A donor in a flat parabolic dot

The confinement has ω_x = 0.1 and ω_y = 0.5. In effective atomic units and without spin, H = ½p² + 0.005x² + 0.125y² − 1/r. Enclose E, the lowest level with even parity under x → −x and odd parity under y → −y, in the 2D continuum.

Bounds, including intermediate ones, are rounded outwards (lower ones down, upper ones up). Gaps and percentages come from the printed numbers.

Expanded, H = H₀ − 1/r with H₀ = ½p² + 0.005x² + 0.125y². Its normal modes have Ω = 0.1 along x; Ω = 0.5 along y, with one quantum of 0.5 for the odd parity. So its spectrum in the sector starts at E₀ = 0.8.

Dropping the harmonic terms leaves the Coulomb level n = 3/2, so E ≥ −2/9. Giving 0.295p² to the attraction puts its level n = 3/2 at −(2/9)/0.59. Then H₀ − 0.295p² starts at 0.8·√0.41 ≥ 0.5122. Together, E ≥ 0.1355. From above, the trial function r e^(−λr) with n, abs(m) = 3/2, 1 has ⟨H⟩ = 0.5λ² − (2/3)λ + 0.475/λ², and λ = 1.2 gives E ≤ 0.2499.

To prove E ≥ ε, show that H − ε has no negative eigenvalue. For a share t of the kinetic energy, write H − ε = [t(p² + λ²)/2 − 1/r] + W. The bracket is diagonal in the Sturmians, which are Coulomb functions with the common exponent λ and ⟨1/r⟩ = 1. Its entries are tλn − 1, with n = radial nodes + |m| + ½, so only the first few are negative. If W ≥ 0, then W ≥ WP(PWP)⁻¹PW for any projector P (Aronszajn), and with P on a few Sturmians that leaves a finite matrix. For one function φ, with w = ⟨s, Wφ⟩ on each Sturmian s, the determinant changes sign, so that one negative eigenvalue is lifted, if ⟨φ, Wφ⟩ + Σw²/(tλn − 1) < 0. Sturmians left out of a table have w = 0.

Take t = 0.475, λ = 1.3 and ε = 0.177. Then H₀ − 0.2375p² starts at 0.8·√0.525 ≥ 0.57965. That is at least ε + tλ²/2 = 0.578375, so W ≥ 0. For the single Sturmian φ with n, abs(m) = 3/2, 1,
  Wφ = [1.02375/r − 1.022 + 0.005x² + 0.125y²]φ.
The table has each operator's element between s and φ at λ = 1. By scaling, w is their sum with the weights −1.022/1.3 ≈ −0.78615, 0.005/1.3³ ≈ 0.0022758 and 0.125/1.3³ ≈ 0.056896, plus 1.02375 for s = φ.
s (n, abs(m)) | overlap | x² | y² | w | tλn − 1 | w²/(tλn − 1)
3/2, 1 | 3/2 | 15/8 | 45/8 | 0.16883 | −0.07375 | −0.38649
5/2, 1 | −√3/2 | −15√3/8 | −45√3/8 | 0.11911 | 0.54375 | 0.026091
7/2, 1 | 0 | 15√6/16 | 45√6/16 | 0.39719 | 1.16125 | 0.13585
7/2, 3 | 0 | 21√10/16 | −21√10/16 | −0.22670 | 1.16125 | 0.044257
9/2, 1 | 0 | −3√10/16 | −9√10/16 | −0.10255 | 1.77875 | 0.0059123
9/2, 3 | 0 | −3√70/16 | 3√70/16 | 0.085685 | 1.77875 | 0.0041276
The last column and ⟨φ, Wφ⟩ = 0.16883 add up to −0.0014 < 0. That lifts the bracket's only negative entry, so E ≥ 0.177.

A mixture φ = Σ c·s does better, at t = 0.38, λ = 1.5 and ε = 0.184. Then H₀ − 0.19p² starts at 0.8·√0.62 ≥ 0.62992. That covers ε + tλ²/2 = 0.6115. With ⟨X⟩ for ⟨s, Xφ⟩ at λ = 1.5,
  w = ⟨s, Wφ⟩ = 0.93·n·c − 1.309⟨1⟩ + 0.005⟨x²⟩ + 0.125⟨y²⟩.
s (n, abs(m)) | c | ⟨1⟩ | ⟨x²⟩ | ⟨y²⟩ | w | tλn − 1 | w²/(tλn − 1)
3/2, 1 | 20 | 22.31 | 15.51 | 41.61 | 3.975 | −0.145 | −109.0
5/2, 1 | −4 | −17.27 | −30.37 | −76.91 | 3.541 | 0.425 | 29.50
7/2, 1 | −1 | 1.438 | 24.99 | 54.90 | 1.850 | 0.995 | 3.440
7/2, 3 | 1 | 2.3333 | 43.109 | −24.442 | −2.639 | 0.995 | 6.999
9/2, 1 | 0 | 1.291 | −7.316 | −6.393 | −2.526 | 1.565 | 4.077
9/2, 3 | 0 | −0.8819 | −24.35 | 3.180 | 1.430 | 1.565 | 1.307
11/2, 1 | 0 | 0 | −1.168 | −9.855 | −1.238 | 2.135 | 0.7179
11/2, 3 | 0 | 0 | 2.374 | 8.209 | 1.038 | 2.135 | 0.50
11/2, 5 | 0 | 0 | 7.231 | −7.231 | −0.8677 | 2.135 | 0.35
13/2, 1 | 0 | 0 | 0.7710 | 3.386 | 0.4271 | 2.705 | 0.067
13/2, 3 | 0 | 0 | 0.9537 | −2.990 | −0.3690 | 2.705 | 0.050
13/2, 5 | 0 | 0 | −2.180 | 2.180 | 0.2616 | 2.705 | 0.025
Here Σ cw = 60.85 and the last column sums to −61.97. Their total is negative, so E ≥ 0.184.

Now P takes all Sturmians with n ≤ N. The upper bound is Rayleigh–Ritz's in the same shells, with its own λ, and both are checked in interval arithmetic.
N | functions | λ | t | lower | upper | gap/binding | seconds, given λ
3/2 | 1 | 1.4 | 0.432 | 0.179 | 0.250 | 0.12 | 0.02
5/2 | 2 | 1.8 | 0.3 | 0.1833 | 0.215 | 0.052 | 0.02
7/2 | 4 | 1.5 | 0.388 | 0.1878 | 0.1951 | 0.012 | 0.03
11/2 | 9 | 1.5 | 0.3877 | 0.18977 | 0.19057 | 0.0013 | 0.02
15/2 | 16 | 2 | 0.251 | 0.190123 | 0.190249 | 2.1e-4 | 0.02
21/2 | 30 | 2.5 | 0.172 | 0.1901944 | 0.1901976 | 5.2e-6 | 0.03
29/2 | 56 | 2.5 | 0.172 | 0.190196278 | 0.190196322 | 7.2e-8 | 0.04
The binding energy obeys 0.609803678 ≤ E₀ − E ≤ 0.609803722, and relative gaps use its lower end. The earlier lower bounds fall short of the best upper one by 68% (free atom), 9.0% (shared kinetic energy), 2.2% (one-function projection) and 1.0% (mixture). For a host like ZnSe (mass 0.16, permittivity 9) the energy unit is 53.8 meV, so this level lies about 32.8 meV below E₀.

Perturbation theory from −2/9 adds 1.06875 at first order, and −8.160 (|m| = 1) and −1.032 (|m| = 3) at second order. Its total, −8.35, is below the best lower bound by 1400% of the binding energy.

Keeping only the lowest angular momenta, at N = 15/2 and the same λ, with t searched afresh:
max abs(m) | its weight in ψ at N = 29/2 (uncertified) | lower | upper
1 | 0.9771 | 0.1872 | 0.208
3 | 0.0219 | 0.19001 | 0.1915
5 | 9.2e-4 | 0.190123 | 0.19033

The best Ritz function's moments (uncertified), with the first trial's in brackets, are ⟨1/r⟩ ≈ 0.734 (0.800), ⟨x²⟩ ≈ 1.25 (0.868) and ⟨y²⟩ ≈ 2.18 (2.60).

Varying a factor on the confining frequencies:
factor | E₀ | binding at least | at most
0.3 | 0.24 | 0.39288 | 0.39291
0.7 | 0.56 | 0.53059 | 0.53060
1 | 0.8 | 0.60980 | 0.60981
1.4 | 1.12 | 0.69892 | 0.69894

The sector's lowest level of H + gy² is concave in g, and its slope is the mean ⟨y²⟩. So the chords between lower bounds at ±g and E ≤ 0.190196322 enclose that mean.
g | lower at g | lower at −g | mean ≥ | ≤
0.002 | 0.194539008 | 0.185826248 | 2.171 | 2.186
0.0001 | 0.190414057 | 0.189978425 | 2.1773 | 2.1790
0.00002 | 0.190239839 | 0.190152709 | 2.1758 | 2.1807